Two-electron density-matrix bounds for quartet IrO at 3.5 Å, (15e, 10o)

The bond is stretched from 1.73 to 3.5 Å. H is the Coulomb Hamiltonian of 15 electrons in the 10 natural orbitals of a ⁴A₁ CASSCF/def2-TZVP (core potential on Ir) solution, with 5 inner orbitals (3 a₁, 1 b₁, 1 b₂) kept full. This finite model is defined by its integrals in double precision, and its lower bounds say nothing about the continuum.

Orbitals (C2v labels; main atomic weights):
1 (a₁): O 2sσ
2 (a₁): Ir 5d
3 (b₂): O 2pπ
4 (a₁): Ir 5d
5 (b₁), 6 (b₂): Ir 5dπ
7 (a₂): Ir 5dδ
8 (a₁): σ; O 2p 55%, Ir 6s 45%
9 (b₁): O 2pπ
10 (a₁): σ*; Ir 6s 54%, O 2p 46%

The determinant Φ with occupations |2222211210⟩ and unpaired spins up lies at −178.0353 hartree. E is H's lowest quartet eigenvalue, in millihartree (mEh) from there, and −E will be called the correlation energy. How closely does each positivity condition bound E, and what does it forbid?

Energy bounds are rounded outwards (lower ones down, upper ones up). The gaps and percentages that follow come from the printed numbers, and are rounded down where marked ≥.

⟨H⟩ is linear in the one- and two-electron density matrices (the moments), so its minimum under conditions that every state obeys is a lower bound, here certified in interval arithmetic. The minimizing moments are called the optimum. With annihilators a, occupations n = a†a and their total N, ⟨B†B⟩ ≥ 0 for any linear combination B of monomials aa (D), a†a† (Q) or a†a (G). For aaa (T1) or a†aa (T2), the three-electron terms cancel in ⟨B†B + BB†⟩ ≥ 0. T2′ is ⟨B†B + CC†⟩ ≥ 0, where C is of type a†aa and B adds single annihilators to it. The moments are averaged over the quartet (Ψ's below, too), and obey the sum rules ⟨S²⟩ = 15/4 and ⟨X(N − 15)⟩ = 0 for X = 1 or a†a. So the 15 electrons form 30 singlet and 75 triplet pairs, and the 5 holes 5/2 and 15/2. The 755 distinct moments fill blocks of these sizes.
operators | A₁ | A₂ | B₁ | B₂
D, Q, spin 0 | 22 | 9 | 12 | 12
D, Q, spin 1 | 12 | 9 | 12 | 12
G, spin 0 | 34 | 18 | 24 | 24
G, spin 1 | 34 | 18 | 24 | 24
T1, spin 1/2 | 93 | 73 | 82 | 82
T1, spin 3/2 | 24 | 32 | 32 | 32
T2, spin 1/2 | 284 | 220 | 248 | 248
T2, spin 3/2 | 117 | 105 | 114 | 114

H couples Φ by V = 87 mEh to a function with occupations |2222211111⟩ that lies Δ = 218 above it, so those two alone reach about Δ/2 − √(V² + Δ²/4) = −30. Full CI (432 ⁴A₁ functions) gives a state Ψ with the leading weights |2222211111⟩ 0.455, |2222211210⟩ 0.228, |2222211012⟩ 0.148, |2221122111⟩ 0.092, |2221122210⟩ 0.046, |2221122012⟩ 0.030 and occupations 2.000, 2.000, 2.000, 1.832, 1.832, 1.168, 1.168, 1.096, 1.000, 0.904. With such a weight, Φ may lie well above the Hartree–Fock determinant, which would make relative gaps look smaller. Another quartet lies only about 1.7 mEh higher, so an optimum may resemble a mixture of states more than Ψ. Ψ proves E ≤ −206.19 and is numerically exact, so a lower bound's gap to that is its own slack. Among cheaper upper bounds, CISD (100 functions) gives −197.0, CISDT (288 functions) gives −201.5 and CISDTQ (420 functions) gives −206.19, with excitations counted by orbital occupations.

In the ladder, Pauli caps each spin orbital at one electron. An eigenvalue is the least value of a condition's mean square over B with coefficients of norm 1, and the last column has those below −10⁻⁵ of the next two conditions, at each optimum.
conditions | E ≥ | gap | gap over −E | seconds | eigenvalues
D | −25605 | 25398.81 | 12318% | 0.1 | Q −6.5, G −49
D+Pauli | −22094 | 21887.81 | 10615% | 0.2 | Q −1.0, G −12
DQ | −1750 | 1543.81 | 749% | 0.2 | G −1.3, T1 −0.50
DG | −425 | 218.81 | 106% | 0.3 | Q −0.43, T1 −0.20
DQG | −218.59 | 12.40 | 6.0% | 0.4 | T1 −0.10, T2 −0.16
DQG+T1 | −217.69 | 11.50 | 5.6% | 1.2 | T2 −0.14, T2′ −0.17
DQG+T2 | −215.41 | 9.22 | 4.5% | 10 | T1 −0.0023, T2′ −0.0037
DQG+T1+T2 | −215.41 | 9.22 | 4.5% | 11 | T2′ −0.0036
DQG+T1+T2′ | −215.17 | 8.98 | 4.4% | 11 | –

D alone lets orbital 7 [Ir 5dδ] hold 7.50 electrons, and Pauli closes 14% of the D gap.

The D+Pauli optimum violates Q, for example on orbital 7 [Ir 5dδ]. For B = a†₇↑a†₇↓, B†B = (1−n₇↑)(1−n₇↓) = 1 − n₇↑ − n₇↓ + n₇↑n₇↓ has the rounded mean 0.000 in Ψ, but −1.000 in that optimum. In all, Q closes 93% of the D+Pauli gap. Imposing this inequality alone gives E ≥ −22035, or 0.3% of the gain from Q.

The DQ optimum violates G, for example on orbitals 7 [Ir 5dδ] and 9 [O 2pπ]. Take B₁ = a†₉↑a₇↑ and B₂ = a†₉↓a₇↓.
rounded mean of | Ψ | DQ
B₁†B₁ = n₇↑(1−n₉↑) = n₇↑ − n₇↑n₉↑ | 0.331 | 0.005
B₂†B₂ = n₇↓(1−n₉↓) = n₇↓ − n₇↓n₉↓ | 0.331 | 0.005
B₁†B₂ = a†₇↑a₉↑a†₉↓a₇↓ = −a†₇↑a†₉↓a₉↑a₇↓ | 0.079 | −0.247
In the last column the cross term's size exceeds the Cauchy–Schwarz limit √(0.005×0.005) = 0.005. For B = B₁ + B₂, ⟨B†B⟩ = 0.005 + 0.005 − 2×0.247 = −0.484, against 0.820 in Ψ. In all, G closes 99.2% of the DQ gap. Imposing this 2×2 block alone gains next to nothing. All of G on these 2 orbitals gains next to nothing.

Q closes 94% of the DG gap. Its eigenvalue −0.43 at that optimum belongs to B = 0.49 a†₃↑a†₃↓ + 0.40 a†₉↑a†₉↓ − 0.32 a†₅↑a†₅↓ − 0.32 a†₄↑a†₄↓ + 0.27 a†₈↑a†₁₀↓ + …

The DQG optimum violates T1, for example on orbitals 8 [σ] and 10 [σ*]. For B = a₁₀↓a₁₀↑a₈↑ (braces are anticommutators), {B†, B} = n₈↑n₁₀↑n₁₀↓ + (1−n₈↑)(1−n₁₀↑)(1−n₁₀↓) = 1 − n₈↑ − n₁₀↑ − n₁₀↓ + n₈↑n₁₀↑ + n₈↑n₁₀↓ + n₁₀↑n₁₀↓ has the rounded mean 0.000 in Ψ, but −0.035 in that optimum. In all, T1 closes 7.3% of the DQG gap. Imposing this inequality alone gives E ≥ −218.50, or 10% of the gain from T1. All of T1 on these 2 orbitals gives E ≥ −218.50, or 10% of that gain.

The DQG optimum violates T2, for example on orbitals 6 [Ir 5dπ], 7 [Ir 5dδ], 8 [σ] and 9 [O 2pπ]. Take B₁ = a†₈↓a₉↑a₆↓ and B₂ = a†₇↓a₉↓a₉↑.
rounded mean of | Ψ | DQG
{B₁†, B₁} = n₆↓(1−n₈↓)n₉↑ + (1−n₆↓)n₈↓(1−n₉↑) = n₈↓ − n₆↓n₈↓ + n₆↓n₉↑ − n₈↓n₉↑ | 0.286 | 0.220
{B₂†, B₂} = (1−n₇↓)n₉↑n₉↓ + n₇↓(1−n₉↑)(1−n₉↓) | 0.000 | 0.006
{B₁†, B₂} = −[n₉↑ + (1−n₉↑)]a†₆↓a†₇↓a₉↓a₈↓ = −a†₆↓a†₇↓a₉↓a₈↓ | 0.000 | −0.082
In the last column the cross term's size exceeds the Cauchy–Schwarz limit √(0.220×0.006) = 0.036. For B = B₁ + 2B₂, ⟨B†B + BB†⟩ = 0.220 + 4×0.006 − 4×0.082 = −0.084, against 0.286 in Ψ. In all, T2 closes 26% of the DQG gap. Imposing this 2×2 block alone gains next to nothing. All of T2 on these 4 orbitals gains next to nothing.

The DQG+T1 optimum violates T2, for example on orbitals 7 [Ir 5dδ], 8 [σ] and 10 [σ*]. Take B₁ = a†₇↓a₁₀↓a₈↑ and B₂ = a†₇↑a₁₀↑a₈↑.
rounded mean of | Ψ | DQG+T1
{B₁†, B₁} = (1−n₇↓)n₈↑n₁₀↓ + n₇↓(1−n₈↑)(1−n₁₀↓) = n₇↓ − n₇↓n₈↑ − n₇↓n₁₀↓ + n₈↑n₁₀↓ | 0.092 | 0.010
{B₂†, B₂} = (1−n₇↑)n₈↑n₁₀↑ + n₇↑(1−n₈↑)(1−n₁₀↑) | 0.159 | −0.008
{B₁†, B₂} = −[n₈↑ + (1−n₈↑)]a†₇↑a†₁₀↓a₁₀↑a₇↓ = −a†₇↑a†₁₀↓a₁₀↑a₇↓ | −0.024 | −0.041
The last column's −0.008 for B₂ is already impossible, and the cross term makes it worse. For B = B₁ + B₂, ⟨B†B + BB†⟩ = 0.010 − 0.008 − 2×0.041 = −0.080, against 0.203 in Ψ. In all, T2 closes 20% of the DQG+T1 gap. Imposing this 2×2 block alone gains next to nothing. All of T2 on these 3 orbitals gives E ≥ −217.59, or 4.4% of the gain from T2.

T2′ closes 2.6% of the DQG+T1+T2 gap. Its eigenvalue −0.0036 at that optimum belongs to B = 0.48 a₁₀↑ − 0.29 a₈↑ + 0.23 a†₆↓a₁₀↓a₆↑ − 0.22 a†₆↓a₈↓a₆↑ + 0.20 a†₅↓a₁₀↓a₅↑ + …

The optima's moments, here and above, are uncertified. In this selection, n with no arrow counts both spins, and S is an orbital's spin.
rounded mean of | Ψ | DQG+T1+T2′ | DQG+T1 | DQG | DQ
n₁ | 2.000 | 2.000 | 2.000 | 2.000 | 1.999
n₂ | 2.000 | 1.833 | 1.813 | 1.829 | 1.229
n₃ | 2.000 | 1.997 | 1.964 | 1.998 | 1.500
n₄ | 1.832 | 1.666 | 1.688 | 1.698 | 1.771
n₅ | 1.832 | 1.709 | 1.714 | 1.710 | 1.995
n₆ | 1.168 | 1.339 | 1.283 | 1.293 | 1.506
n₇ | 1.168 | 1.297 | 1.250 | 1.262 | 1.000
n₈ | 1.096 | 1.179 | 1.301 | 1.292 | 1.502
n₉ | 1.000 | 1.065 | 1.076 | 1.053 | 1.000
n₁₀ | 0.904 | 0.914 | 0.912 | 0.865 | 1.499
a†₁₀↑a†₁₀↓a₈↓a₈↑ | −0.221 | −0.281 | −0.368 | −0.371 | 0.000
S₆·S₇ | 0.208 | 0.132 | 0.155 | 0.156 | 0.000
S₈·S₁₀ | 0.137 | 0.079 | 0.016 | 0.019 | 0.000

So −215.17 ≤ E ≤ −206.19. CISD provably holds at least 197.0/218.59 ≥ 90.1% of the correlation energy by DQG, and 197.0/215.17 ≥ 91.5% by DQG+T1+T2′.